A Schur complement for the quantum dimer model on a graph of eight sites and twelve bonds

The bonds ⟨ij⟩ are 1–2, 1–3, 2–4, 3–4, 3–5, 3–6, 4–5, 4–6, 5–6, 5–7, 6–8, 7–8. The states are the coverings of all sites by disjoint bonds. Each way of re-pairing two dimers has amplitude −t, and adds v to the energy of the covering that allows it. Enclose the lowest eigenvalue E₀ for
  (a) t = 1; v = −2
  (b) t = 3; v = −4
  (c) t = 1; v = −4
  (d) t = 1; v = 0

Bounds, including intermediate ones, are rounded outwards (lower ones down, upper ones up). Percentages come from the rounded numbers as printed.

(a) No off-diagonal element is positive, so by Perron–Frobenius some ground state is nonnegative and has every symmetry. Up to the site permutations (1 7 2 8)(3 5 4 6) and (1 2)(3 4), the amplitudes (with their weights) are ψ₁ on [1–2 3–4 5–6 7–8] (1), ψ₂ on [1–2 3–4 5–7 6–8] (2), ψ₃ on [1–2 3–5 4–6 7–8] (2), ψ₄ on [1–3 2–4 5–7 6–8] (1). The weight w counts the configurations that share an amplitude. H is symmetric for the squared norm Σ wψ², and ⟨H⟩ = Σ wψ(Hψ)/Σ wψ². On the amplitudes, H acts as
  (Hψ)₁ = −8ψ₁ − 2ψ₂ − 2ψ₃
  (Hψ)₂ = −ψ₁ − 4ψ₂ − ψ₄
  (Hψ)₃ = −ψ₁ − 5ψ₃
  (Hψ)₄ = −2ψ₂ − 4ψ₄

Single out ψ₁, which has the lowest diagonal entry. Call its index a, and write Hₐₖ for the coefficient of ψₖ in (Hψ)ₐ. The block Q of the other amplitudes has no positive off-diagonal element. So for any positive vector u, it exceeds the diagonal matrix of the ratios dₖ = (Qu)ₖ/uₖ by a sum of squares. Eliminating those amplitudes then proves H ≥ E, if E is below every dₖ and Σₖ HₐₖHₖₐ/(dₖ − E) ≤ Hₐₐ − E. With u = (1, …, 1) the ratios are −5, −5, −6, and E = −9 passes:
  2/(−5 + 9) + 2/(−5 + 9) ≤ 1.0000 ≤ −8 + 9 = 1.

With u = (7, 8, 3) the ratios are −31/7, −5, −26/3, and E = −8.95 passes:
  2/(−31/7 + 8.95) + 2/(−5 + 8.95) ≤ 0.9487 ≤ −8 + 8.95 = 0.95.

For an upper bound, ψ = (23, 5, 6, 2) has Hψ = (−206, −45, −53, −18) and ⟨H⟩ = (−4738 − 450 − 636 − 36)/(529 + 50 + 72 + 4) = −1172/131 ≤ −8.9465. Second-order perturbation theory, Hₐₐ − Σₖ HₐₖHₖₐ/(Hₖₖ − Hₐₐ), gives −8 − 1/2 − 2/3 ≈ −9.167, provably too low.

Hence −8.95 ≤ E₀ ≤ −8.9465, a gap of 0.37% of the trial energy's depth below the best unsymmetrized configuration (at −8). Numerically (uncertified) E₀ ≈ −8.94698, so the lower bound has 86% of the slack.

(b) Now
  (Hψ)₁ = −16ψ₁ − 6ψ₂ − 6ψ₃
  (Hψ)₂ = −3ψ₁ − 8ψ₂ − 3ψ₄
  (Hψ)₃ = −3ψ₁ − 11ψ₃
  (Hψ)₄ = −6ψ₂ − 8ψ₄

Single out ψ₁. With u = (1, …, 1) the ratios are −11, −11, −14, and E = −20 passes:
  18/(−11 + 20) + 18/(−11 + 20) ≤ 4.0000 ≤ −16 + 20 = 4.

With u = (11, 13, 6) the ratios are −106/11, −11, −19, and E = −19.82 passes:
  18/(−106/11 + 19.82) + 18/(−11 + 19.82) ≤ 3.8084 ≤ −16 + 19.82 = 3.82.

For an upper bound, ψ = (14, 4, 5, 2) has Hψ = (−278, −80, −97, −40) and ⟨H⟩ = (−3892 − 640 − 970 − 80)/(196 + 32 + 50 + 4) = −2791/141 ≤ −19.7943. Second-order perturbation theory gives −16 − 9/4 − 18/5 = −21.85, provably too low.

Hence −19.82 ≤ E₀ ≤ −19.7943, a gap of 0.68% of the trial energy's depth below the best unsymmetrized configuration (at −16). Numerically E₀ ≈ −19.7981, so the lower bound has 85% of the slack.

(c) Now
  (Hψ)₁ = −16ψ₁ − 2ψ₂ − 2ψ₃
  (Hψ)₂ = −ψ₁ − 8ψ₂ − ψ₄
  (Hψ)₃ = −ψ₁ − 9ψ₃
  (Hψ)₄ = −2ψ₂ − 8ψ₄

Single out ψ₁. With u = (1, …, 1) the ratios are −9, −9, −10, and E = −16.54 passes:
  2/(−9 + 16.54) + 2/(−9 + 16.54) ≤ 0.5306 ≤ −16 + 16.54 = 0.54.

With u = (2, 2, 1) the ratios are −17/2, −9, −12, and E = −16.52 passes:
  2/(−17/2 + 16.52) + 2/(−9 + 16.52) ≤ 0.5154 ≤ −16 + 16.52 = 0.52.

For an upper bound, ψ = (23, 3, 3, 1) has Hψ = (−380, −48, −50, −14) and ⟨H⟩ = (−8740 − 288 − 300 − 14)/(529 + 18 + 18 + 1) = −4671/283 ≤ −16.5053. Second-order perturbation theory gives −16 − 1/4 − 2/7 ≈ −16.536, provably too low.

Hence −16.52 ≤ E₀ ≤ −16.5053, a gap of 2.9% of the trial energy's depth below the best unsymmetrized configuration (at −16). Numerically E₀ ≈ −16.5081, so the lower bound has 81% of the slack.

(d) Now
  (Hψ)₁ = −2ψ₂ − 2ψ₃
  (Hψ)₂ = −ψ₁ − ψ₄
  (Hψ)₃ = −ψ₁ − ψ₃
  (Hψ)₄ = −2ψ₂

Single out ψ₃. With u = (1, …, 1) the ratios are −2, −2, −2, and E = −3 passes:
  2/(−2 + 3) ≤ 2.0000 ≤ −1 + 3 = 2.

With u = (11, 7, 6) the ratios are −14/11, −17/7, −7/3, and E = −2.56 passes:
  2/(−14/11 + 2.56) ≤ 1.5537 ≤ −1 + 2.56 = 1.56.

For an upper bound, ψ = (9, 5, 6, 4) has Hψ = (−22, −13, −15, −10) and ⟨H⟩ = (−198 − 130 − 180 − 40)/(81 + 50 + 72 + 16) = −548/219 ≤ −2.5022. Second-order perturbation theory gives −1 − 2 = −3, provably too low.

Hence −2.56 ≤ E₀ ≤ −2.5022, a gap of 2.3% of the trial energy's depth below the best unsymmetrized configuration (at 0). Numerically E₀ ≈ −2.5035, so the lower bound has 98% of the slack.